Certified bond orders and charges of a seven-site cluster with eight bonds in the attractive Hubbard model

The seven sites have one orbital each, and the eight bonds are 1–2–3–4–5–6, 1–4, 1–7 and 2–5. The Hamiltonian is H = −t Σ hᵢⱼ + U Σ nᵢ↑nᵢ↓, where hᵢⱼ = Σσ (c†ᵢσ cⱼσ + h.c.) hops along a bond. Here t = 1 and U = −2, so energies are in units of t.

Consider the lowest state of this finite lattice model with six electrons and total spin S = Sᶻ = 0, or the equal mixture if there are several. We bound its expectation values of 10 local operators X, such as h₁₇, n₃, n₂↑n₂↓ and S₁·S₇. A bond's order is ⟨hᵢⱼ⟩/2.

Bounds are rounded outwards (lower ones down, upper ones up). Ratios and percentages come from the printed numbers.

The one-electron levels are ±2.589, ±1, ±0.546 and 0, so six free electrons close a shell below a gap of 0.546. Site by site, the frontier orbitals are (0.26, −0.17, −0.61, −0.17, 0.26, 0.47, 0.47) at −0.546 and (0, 0.71, 0, −0.71, 0, 0, 0) at 0. A Lanczos vector of spin 0 over 1225 determinants shows that the lowest singlet has ⟨H⟩ ≤ −11.6044, against −11.1524 for the best determinant found, a correlation energy of 0.4520. So that singlet's ⟨X⟩ lies between the least and greatest values over all moments that obey its ceiling on ⟨H⟩, make ⟨A†B⟩ a positive semidefinite matrix, and have ⟨A†Z⟩ = 0 for Z = Σnᵢ − 6 and the total Sᶻ and S⁺. They are also invariant under spin rotations and the four permutations of the sites that preserve H. A and B run over 1, cᵢσ, nᵢ, nᵢ↑nᵢ↓, cᵢ↑cᵢ↓ and the spins Sᵢ and the families below, together with adjoints, spin-rotated images and i ↔ j.

level | added | moments | ⟨H⟩ ≥ | room under the ceiling | room/correlation energy | seconds for all X
1 | nᵢ↓cᵢ↑ on the 7 sites | 102 | −11.9081 | 0.3037 | 67% | 1
2 | c†ⱼ↓cᵢ↑cᵢ↓ on the 8 bonds; nᵢcⱼ↑ on the 8 bonds | 297 | −11.6821 | 0.0777 | 17% | 3.1
3 | c†c and cc on all 21 pairs (the D, Q and G conditions); c†ₖ↓cᵢ↑cᵢ↓ on the 8 pairs i, k two bonds apart; nᵢcₖ↑ on the 8 pairs i, k two bonds apart; Sᶻᵢcⱼ↑ + S⁻ᵢcⱼ↓ on the 8 bonds | 865 | −11.6167 | 0.0123 | 2.7% | 23
4 | stationarity conditions, ⟨[H, A†B]⟩ = 0, true of any eigenstate, for A and B of the form cᵢ↑ or nᵢ↓cᵢ↑ | 865 | −11.6151 | 0.0107 | 2.4% | 19

Each end of each interval on ⟨X⟩ has its own verified certificate.

X | free electrons | level 1 | level 2 | level 3 | level 4 | symmetry-averaged trial state
h₁₂ | 0.638 | [0.40, 0.89] | [0.50, 0.77] | [0.5726, 0.6772] | [0.6081, 0.6378] | 0.6202
h₁₇ | 1.770 | [1.02, 1.82] | [1.35, 1.74] | [1.5123, 1.6617] | [1.5720, 1.6158] | 1.6005
h₂₃ | 1.089 | [0.50, 1.26] | [0.77, 1.16] | [0.926, 1.075] | [0.980, 1.034] | 1.014
h₁₇ − h₁₂ | 1.132 | [0.22, 1.36] | [0.62, 1.20] | [0.8506, 1.0751] | [0.9362, 1.0071] | 0.9803
n₂ | 0.500 | [0.28, 1.25] | [0.34, 0.75] | [0.405, 0.528] | [0.435, 0.506] | 0.453
n₃ | 1.000 | [0.18, 1.71] | [0.60, 1.50] | [0.943, 1.304] | [1.040, 1.211] | 1.140
n₂↑n₂↓ | 0.062 | [0.01, 0.53] | [0.04, 0.25] | [0.068, 0.132] | [0.079, 0.121] | 0.090
n₃↑n₃↓ | 0.250 | [0.00, 0.78] | [0.17, 0.64] | [0.316, 0.509] | [0.367, 0.450] | 0.413
S₁·S₂ | −0.038 | [−0.29, 0.18] | [−0.27, 0.15] | [−0.0421, −0.0260] | [−0.0372, −0.0303] | −0.0335
S₁·S₇ | −0.294 | [−0.33, 0.33] | [−0.29, 0.29] | [−0.1908, −0.1450] | [−0.1720, −0.1654] | −0.1692

Level 1 proves that ⟨h₁₇⟩ > ⟨h₁₂⟩. Level 2 proves that the interaction raises ⟨S₁·S₇⟩. Level 3 proves that the interaction raises ⟨n₂↑n₂↓⟩. Subtracting level 4's intervals of h₁₇ and h₁₂ would give [0.9342, 1.0077], 1.04 times as wide as bounding the difference itself. Stationarity narrows the intervals by 34% for n₂↑n₂↓ up to 86% for S₁·S₇.

A worse trial state raises the ceiling. At level 3 the interval for h₁₂ then grows like this:

ceiling raised by | room | interval | width/√room
0 | 0.0123 | [0.5726, 0.6772] | 0.94
0.01 | 0.0223 | [0.5534, 0.6943] | 0.94
0.04 | 0.0523 | [0.5130, 0.7285] | 0.94
0.2 | 0.2123 | [0.3898, 0.8194] | 0.93

From the first row to the third, the width goes as the room to the power 0.50, near the ½ expected if the least energy at fixed ⟨X⟩ is quadratic in ⟨X⟩.